Dicke model of 10 + 4 qubits

Qubits with Pauli matrices X, Y, Z form groups of N = 10 and 4, and Σₛ sums over group s. They couple to an untruncated mode through q = a + a† and yₛ = ΣₛXᵢ/√Nₛ. In units of a's quantum,
H = a†a + 0.5Σ₁Zᵢ + 2Σ₂Zᵢ + 0.25qy₁ + 0.5qy₂.
Enclose the ground energy E over all spin sectors, and ⟨q²⟩.

Bounds and percentage ranges are rounded outwards (lower ends down, upper ends up), and product states' energies are rounded up. Gaps and percentage errors come from the printed numbers.

With |A|² = A†A, a†a = |a − a†|²/4 + q²/4 − 1/2, so the commuting coordinates x = (q, y₁, y₂) have the potential xᵀKx/4, with K = [1, 0.5, 1; 0.5, 0, 0; 1, 0, 0]. The qubits' splittings are Δ = 1, 4. If each group were an oscillator (Holstein–Primakoff), the squared frequencies would be the eigenvalues of diag(1, 1, 4)(K + diag(0, 1, 4)), so z³ − 18z² + 28.75z − 8 = 0 and z ≈ 0.356, 1.38, 16.3. The unrounded roots estimate E as (Σ√z − 6)/2 − 13 ≈ −13.09761. A product state with ⟨X⟩ = 0, 0, and each mode in its best Gaussian state, gives E ≤ −13.00000. Ritz's method on 1705 permutation-symmetric states about it gives E ≤ −13.09628, a gain of C ≈ 0.0963.

From below, subtract |A|²/4 for one operator A on each mode and each qubit, as if the ground state were a Gaussian in x.
For a: A = (a − a†) + 0.868q + 0.279y₁ + 0.208y₂. Its commutator leaves (0.868 − 1)/2 = −0.066.
For a qubit of group 1: A = −icY + 1.007(X − y₁/√10) + (0.276q + 0.967y₁ − 0.012y₂)/√10. Its own X has the weight 1.007 + (0.967 − 1.007)/10 = 1.003, so c = 1/1.003 ≈ 0.997009 makes the commutator supply 0.5Z. In the sum over the group, Σ(X − y/√N)² = N − y² and its cross terms cancel, so the group costs 10(c² + 1.007²)/4 ≤ 5.02019.
For a qubit of group 2: A = −icY + 2.011(X − y₂/√4) + (0.411q − 0.023y₁ + 1.999y₂)/√4. Its own X has the weight 2.011 + (1.999 − 2.011)/4 = 2.008, so c = 4/2.008 ≈ 1.992032, and the cost is 4(c² + 2.011²)/4 ≤ 8.01232.
Let W's rows be the linear forms in x that end each A. What is left of K is
K + diag(0, 1.007², 2.011²) − WᵀW = [0.001479, 0.000389, 0.001179; 0.000389, 0.00059, −0.000451; 0.001179, −0.000451, 0.004712].
That is positive semidefinite, with the nonzero pivots 0.0015, 4.9e-4, 0.0026, so E ≥ −0.066 − 5.02019 − 8.01232 = −13.09851.

With more digits, and with parts of W left out:
restriction | lower bound | gap/C | time
no x in the mode's A (adiabatic) | −13.501 | 4.2 | 10 ms
W diagonal | −14.058 | 10 | 10 ms
no q in the qubits' A | −13.347 | 2.6 | 10 ms
no y in the mode's A | −13.146 | 0.52 | 10 ms
no restriction | −13.09687 | 0.0061 | 10 ms
The oscillator estimate is too low by 0.76% to 1.4% of C.

Re-optimized squares give H + 0.01q² ≥ −13.08368 and H − 0.01q² ≥ −13.11056. Subtracting E ≤ −13.09628 and dividing shows 1.26 ≤ ⟨q²⟩ ≤ 1.428 in the ground state, where a's vacuum has 1.

With one thing changed, and C taken afresh in each row:
change | product state's ⟨X⟩ | its energy | oscillator estimate | E | gap/C
mode–qubit couplings × 0.25 | 0, 0 | −13.0000000 | −13.0051250 | [−13.0051241, −13.0051225] | 3.1e-4
× 0.5 | 0, 0 | −13.000000 | −13.021103 | [−13.021078, −13.021058] | 9.5e-4
× 0.75 | 0, 0 | −13.00000 | −13.05010 | [−13.04995, −13.04982] | 0.0026
× 1.5 | 0.498, 0.413 | −13.085 | unstable | [−13.409, −13.352] | 0.21
× 2 | 0.89, 0.839 | −16.151 | unstable | [−16.426, −16.210] | 3.7
each N × 4 | 0, 0 | −52.00000 | −52.09761 | [−52.09743, −52.09726] | 0.0017
each N × 20 | 0, 0 | −260.000000 | −260.097611 | [−260.097576, −260.097541] | 3.6e-4